The form factor and inner probability of a donor with a central-cell attraction, for l = 1

One particle moves in the 3D continuum with H = −½∇² + V, where V = −1/r − exp(−r)/(4r). Its lowest state with angular momentum l = 1 is ψ, with energy E₀. Enclose the form factor F = ⟨sin(qr)/(qr)⟩ at q = 1/3 and the inner probability P that r < 3, using trial functions that are r exp(−κr) times a polynomial of n terms. Bounds are rounded outwards. Widths are taken from the printed bounds; other table entries, intermediate steps and diagnostics use unrounded values.

The bound τ is rounded up, except where it multiplies another number. The table's energies E are rounded up too.

The exponential is at most 1, so V ≥ −5/(4r), and the second l = 1 level is at least that Coulomb problem's, β = −25/288.

Take the radial trial function φ = g = r exp(−r/2). Averages over the density g²r² are [rᵏ exp(−μr)] = (1/24)(k + 4)!/(1 + μ)^(k + 5). Hφ = hg, with h = −1/8 − exp(−r)/(4r). So E = [h] = −1/8 − 1/256 = −33/256 ≈ −0.12891, and [h²] = 1/64 + 1/1024 + 1/5184 = 1393/82944 ≈ 0.0167945, which before rounding leaves the variance σ² ≈ 0.00017764. By Temple and Eckart, φ's angle to ψ has tan θ ≤ τ = σ/(β − E) = 0.013328/0.042101 ≈ 0.3166.

Expanding ⟨ψ|A|φ⟩ about either state shows that their means differ by at most τ(Δ + Δ_ψ), where Δ and Δ_ψ are the standard deviations of A in φ and ψ. For A = sin(r/3)/(r/3), φ has ⟨A⟩ = 729/1250 = 0.5832 and ⟨A²⟩ = 915/2197, so Δ = 0.2763. The gap limits ψ's spread: Aψ's excited part has the energy ½⟨A′²⟩, so Δ_ψ² ≤ ⟨A′²⟩/(2(β − E)) ≤ 0.5744², as |A′| ≤ 1/6. So ⟨A⟩ ≤ 0.5832 + 0.3166×(0.2763 + 0.5744) ≈ 0.8526, and likewise ⟨A⟩ ≥ 0.313.

In φ, P = 1 − (131/8) exp(−3) ≈ 0.1847 = sin²(0.4443). A projector's angle changes by at most θ ≤ 0.3066, so P lies in [0.018, 0.466].

Each row takes the round κ with the least τ, in a range set by a numerical estimate of ⟨r⟩, with round coefficients up to n = 2 and Ritz vectors beyond, all evaluated in exact rationals. The times leave out the search:
n | κ | ms | E | σ | τ | F in φ | in ψ | P in φ | in ψ
1 | 1/2 | 0.3 | −0.128906 | 0.0133 | 0.317 | 0.5832 | [0.313, 0.853] | 0.1847 | [0.018, 0.466]
2 | 1/2 | 0.9 | −0.129189 | 0.00976 | 0.231 | 0.6098 | [0.417, 0.803] | 0.2073 | [0.059, 0.415]
3 | 5/8 | 2 | −0.129264 | 0.00230 | 0.0541 | 0.6082 | [0.562, 0.654] | 0.2125 | [0.170, 0.259]
4 | no smaller τ found | – | – | – | – | – | – | – | –
6 | 2/3 | 7 | −0.129267 | 0.000540 | 0.0128 | 0.6080 | [0.597, 0.619] | 0.2121 | [0.201, 0.223]
8 | 3/4 | 9 | −0.129267 | 8.78×10⁻⁵ | 0.00207 | 0.6080 | [0.6063, 0.6098] | 0.2121 | [0.2104, 0.2139]
12 | 4/5 | 18 | −0.129267 | 3.46×10⁻⁶ | 8.15×10⁻⁵ | 0.60804 | [0.60797, 0.60812] | 0.21213 | [0.21206, 0.21220]

The last intervals are 0.025% and 0.066% of their middles wide. Finite differences (uncertified) give F = 0.6080 and P = 0.2121, and the rest of the spectrum from −0.0568, so β keeps 59% of the gap. The worked φ's true tan θ is 0.048, against 0.32. For F, the true Δ_ψ is 0.269, against the last row's bound of 0.572.